Five strictly correlated dipoles in a row of four model atoms

On a continuous line, the density ρ is a sum of normalized peaks, with weights 1.1 for exp(−|x|), 0.9 for exp(−|x − 2|), 2 for exp(−|x − 5|) and 1 for exp(−|x − 11|). Pairs at distance d repel with w = 1/d³. V is the least mean repulsion of any plan, a joint distribution of the five positions with density ρ.

Bounds on the repulsion are rounded outwards (lower ones down, upper ones up), but the terms of a sum to the nearest. Gaps come from the printed numbers.

Let N(x) be the mean number to the left of x. For falling, convex w, Seidl's plan is optimal (Colombo, De Pascale and Di Marino): draw t uniformly from (0, 1), and put the dipoles where N(x) = t, t + 1, t + 2, t + 3 and t + 4. It keeps the count in every interval as steady as whole numbers allow. Here the dipoles' territories meet at x = 0.79, 3.18, 5.02 and 8.36.

To bound its energy, cut t into K equal slices. Since w is convex, a pair's mean repulsion in a slice is at least w at its mean distance (Jensen), and at most the chord of w there, drawn across all distances that the positions' ranges allow (w at the least, if they are unbounded). For K = 5, with the chords from unrounded positions:
t | ranges of the positions | mean positions | repulsion ≥ | ≤
0 to 0.2 | −∞ to −1.13, 0.79 to 1.30, 3.18 to 3.76, 5.02 to 5.25, 8.36 to 10.11 | −2.128, 1.048, 3.477, 5.132, 9.409 | 0.0312 + 0.0057 + 0.0026 + 0.0007 + 0.0698 + 0.0147 + 0.0017 + 0.2206 + 0.0048 + 0.0128 ≥ 0.364 | 0.606
0.2 to 0.4 | −1.13 to −0.43, 1.30 to 1.76, 3.76 to 4.22, 5.25 to 5.53, 10.11 to 10.78 | −0.741, 1.541, 4.000, 5.383, 10.485 | 0.0841 + 0.0094 + 0.0044 + 0.0007 + 0.0673 + 0.0176 + 0.0014 + 0.3780 + 0.0037 + 0.0075 ≥ 0.574 | 0.815
0.4 to 0.6 | −0.43 to −0.03, 1.76 to 2.14, 4.22 to 4.55, 5.53 to 5.93, 10.78 to 11.23 | −0.2181, 1.9528, 4.3928, 5.7204, 11.0057 | 0.0977 + 0.0102 + 0.0048 + 0.0007 + 0.0688 + 0.0187 + 0.0013 + 0.4274 + 0.0035 + 0.0068 ≥ 0.639 | 0.900
0.6 to 0.8 | −0.03 to 0.33, 2.14 to 2.59, 4.55 to 4.81, 5.93 to 6.60, 11.23 to 11.92 | 0.144, 2.353, 4.689, 6.233, 11.535 | 0.0928 + 0.0107 + 0.0044 + 0.0007 + 0.0784 + 0.0171 + 0.0013 + 0.2717 + 0.0031 + 0.0067 ≥ 0.486 | 0.692
0.8 to 1 | 0.33 to 0.79, 2.59 to 3.18, 4.81 to 5.02, 6.60 to 8.36, 11.92 to ∞ | 0.55, 2.88, 4.92, 7.31, 12.92 | 0.07906 + 0.01198 + 0.00324 + 0.00053 + 0.11779 + 0.01150 + 0.00099 + 0.07325 + 0.00195 + 0.00566 ≥ 0.305 | 0.473

Averaging over the slices, with the last upper bound standing for V in gap/V:
K | V ≥ | V ≤ | gap/V | time
1 | 0.407 | no bound | – | 0.02 s
2 | 0.427 | 3.169 | 567% | 0.02 s
5 | 0.4736 | 0.6972 | 46% | 0.04 s
20 | 0.4831 | 0.4959 | 2.6% | 0.2 s
100 | 0.48384 | 0.48439 | 0.11% | 0.8 s
500 | 0.4838802 | 0.4839051 | 0.0051% | 4 s

The dual certificate is the Kantorovich potential u, whose slope at x is the leftward force from the other dipoles when one is at x. With u(−∞) = 0, uncertified and from unrounded positions:
x | ρ | N(x) | the others | u′ | u
−3 | 0.031 | 0.031 | 0.9, 3.3, 5.1, 8.8 | 0.016 | 0.025
−1.5 | 0.14 | 0.138 | 1.1, 3.6, 5.2, 9.8 | 0.067 | 0.078
0 | 0.62 | 0.618 | 2.2, 4.6, 6.0, 11.3 | 0.144 | 0.252
1.5 | 0.43 | 1.280 | −0.8, 4.0, 5.4, 10.4 | −0.013 | 0.375
3 | 0.33 | 1.943 | 0.7, 5.0, 7.6, 13.2 | 0.109 | 0.376
4.5 | 0.65 | 2.564 | −0.1, 2.1, 5.8, 11.1 | 0.813 | 1.180
6 | 0.38 | 3.626 | 0.0, 2.2, 4.6, 11.3 | −0.774 | 0.548
7.5 | 0.099 | 3.931 | 0.6, 3.0, 5.0, 13.0 | −0.077 | 0.095
9 | 0.086 | 4.049 | −2.5, 0.9, 3.3, 5.1 | −0.016 | 0.041
10.5 | 0.31 | 4.299 | −0.7, 1.5, 4.0, 5.4 | −0.007 | 0.025
12 | 0.18 | 4.815 | 0.4, 2.6, 4.8, 6.7 | −0.005 | 0.017
13.5 | 0.041 | 4.959 | 0.7, 3.0, 5.0, 7.8 | −0.004 | 0.010

Moving the peaks, with their shapes fixed (K = 200):
centres | V ≥ | V ≤
0, 1, 2.5, 5.5 | 1.79814 | 1.79851
0, 1.5, 3.75, 8.25 | 0.81393 | 0.81414
0, 3, 7.5, 16.5 | 0.28852 | 0.28864
0, 4, 10, 22 | 0.23957 | 0.23968